Relaxation rate of a kinetically constrained three-state chain

In equilibrium the sites of an infinite chain independently hold 0, 1 or 2, with probabilities 1/3, 1/3 and 1/3. Site i is redrawn at rate 1 in the surroundings 0·0, 0·1, 1·1, 1·2, 2·1, 2·2 (the dot is site i), and is frozen otherwise. Bound the generator's gap Δ.

All bounds are rounded outwards (lower ones down, upper ones up). The percentage width comes from the printed bounds.

Minus the generator is H = Σhᵢ, where hᵢ = g(1 − average over site i), and the rate g depends on the context, which is written with a dot for that site. A site with 1 on its right is always mobile, so that string can spread to free any site, and only constants are invariant.

On 2 free sites (in parentheses) between fixed ones, the slowest blocks of H are
0(00,01,02,10,11,20,21)0 (and 2 more with this spectrum): [[4,−1,−1,−1,0,−1,0], [−1,4,−1,0,−1,0,−1], [−1,−1,2,0,0,0,0], [−1,0,0,2,0,−1,0], [0,−1,0,0,2,0,−1], [−1,0,0,−1,0,2,0], [0,−1,0,0,−1,0,2]]/3, characteristic polynomial x(x − 1)²(3x² − 6x + 1)(9x² − 18x + 7), eigenvalues 0, (3 − √6)/3, (3 − √2)/3, 1 (×2), (3 + √2)/3, …
0(00,01,02,10,11,12,20,21,22)1 (and 2 more with this spectrum): [[4,−1,−1,−1,0,0,−1,0,0], [−1,4,−1,0,−1,0,0,−1,0], [−1,−1,2,0,0,0,0,0,0], [−1,0,0,4,−1,−1,−1,0,0], [0,−1,0,−1,4,−1,0,−1,0], [0,0,0,−1,−1,2,0,0,0], [−1,0,0,−1,0,0,4,−1,−1], [0,−1,0,0,−1,0,−1,4,−1], [0,0,0,0,0,0,−1,−1,2]]/3, characteristic polynomial x(x − 1)²(x − 2)²(3x² − 6x + 2)², eigenvalues 0, (3 − √3)/3 (×2), 1 (×2), (3 + √3)/3 (×2), 2 (×2)

Upper bounds. A test function Σₓe^(ikx)uₓ gives Δ ≤ f/S, its Dirichlet form over its variance, per site. Below, [w] is 1 where the string w occurs and 0 elsewhere. For u = [00] at k = π, f sums probability × rate × |change|² over one direction of each move that contributes: 0(1→0)1 1/27 × 1/3 × 1; 0(2→0)1 1/27 × 1/3 × 1. S is the Fourier sum of the covariances at all distances. The best few distinct bounds from each length of string, with k the best multiple of π/2 or π/3 for each u:
u | mean | covariance at distance 0, 1, … | k | S | f | Δ ≤
[0] | 1/3 | 2/9 | 0 | 2/9 | 4/27 | 2/3
[00] | 1/9 | 8/81, 2/81 | π | 4/81 | 2/81 | 1/2
[10] | 1/9 | 8/81, −1/81 | π | 10/81 | 2/27 | 3/5
[002] | 1/27 | 26/729, −1/729, −1/729 | π | 26/729 | 16/729 | 8/13
[022] | 1/27 | 26/729, −1/729, −1/729 | π | 26/729 | 22/729 | 11/13
Optimizing u on 1, 2, 3, 4, 5 sites (2, 6, 18, 54, 162 parameters, 0.1 s) gives Δ ≤ 2/3, 0.305, 0.185, 0.159, 0.148 at k = 0, π, π, π, π.

Lower bounds. Let εₘ be the least nonzero level of m consecutive terms with the worst fixed boundary. Terms more than 1 apart commute, so their products are ≥ 0, and ‖h‖ ≤ 1. Squaring the block and adding its translates, as Knabe did, then gives Δ ≥ (mεₘ − 1)/(m − 1), which no length below makes positive. More flexibly, a semidefinite program makes Σᵢⱼhᵢhⱼ/(m − |i − j|) − γΣhᵢ/m + Y⊗1 − 1⊗Y ≥ 0 on the block, where Y acts on the excited states of m − 1 terms, within each class of strings that they connect. Over all translates Y cancels and only distant products are missing, so H² ≥ γH and Δ ≥ γ.
m | largest matrix | εₘ ≥ | that boundary | unknowns in Y | γ | seconds
2 | 9 | 0.1835 | 0…0 | 18 | fails (≈ −0.45) | 0.03
3 | 27 | 0.0295 | 1…0 | 255 | fails (≈ −0.12) | 0.09
4 | 81 | 0.0355 | 1…0 | 2934 | 0.0105 | 8
5 | 243 | 0.0361 | 1…2 | – | not run | 0.4

What mattered at m = 4. Each version of that inequality is limited by a worst block state (uncertified), whose products at distance 0, 1, … add up to about the best γ, in units of its energy. With Y = 0 it has 5, 27, 46, 22% of its energy on successive terms (averaged over degenerate states), whereas Y forces equal shares.
version | % of its energy in the leading contexts | products by distance | γ
Y = 0 | 0·0: 50, 0·1: 24, 1·2: 8, 2·2: 8, the rest: 10 | 1.000, −1.297, 0.022, 0.002 | none
no products beyond distance 1 | 0·0: 58, 0·1: 15, 2·2: 10, 1·2: 9, the rest: 8 | 1.000, −1.119 | none
full | 0·0: 66, 1·2: 11, 2·2: 11, 0·1: 9, the rest: 3 | 1.0000, −1.0543, 0.0536, 0.0113 | 0.0105

So 0.0105 ≤ Δ ≤ 0.148, a width of 93% of the upper bound.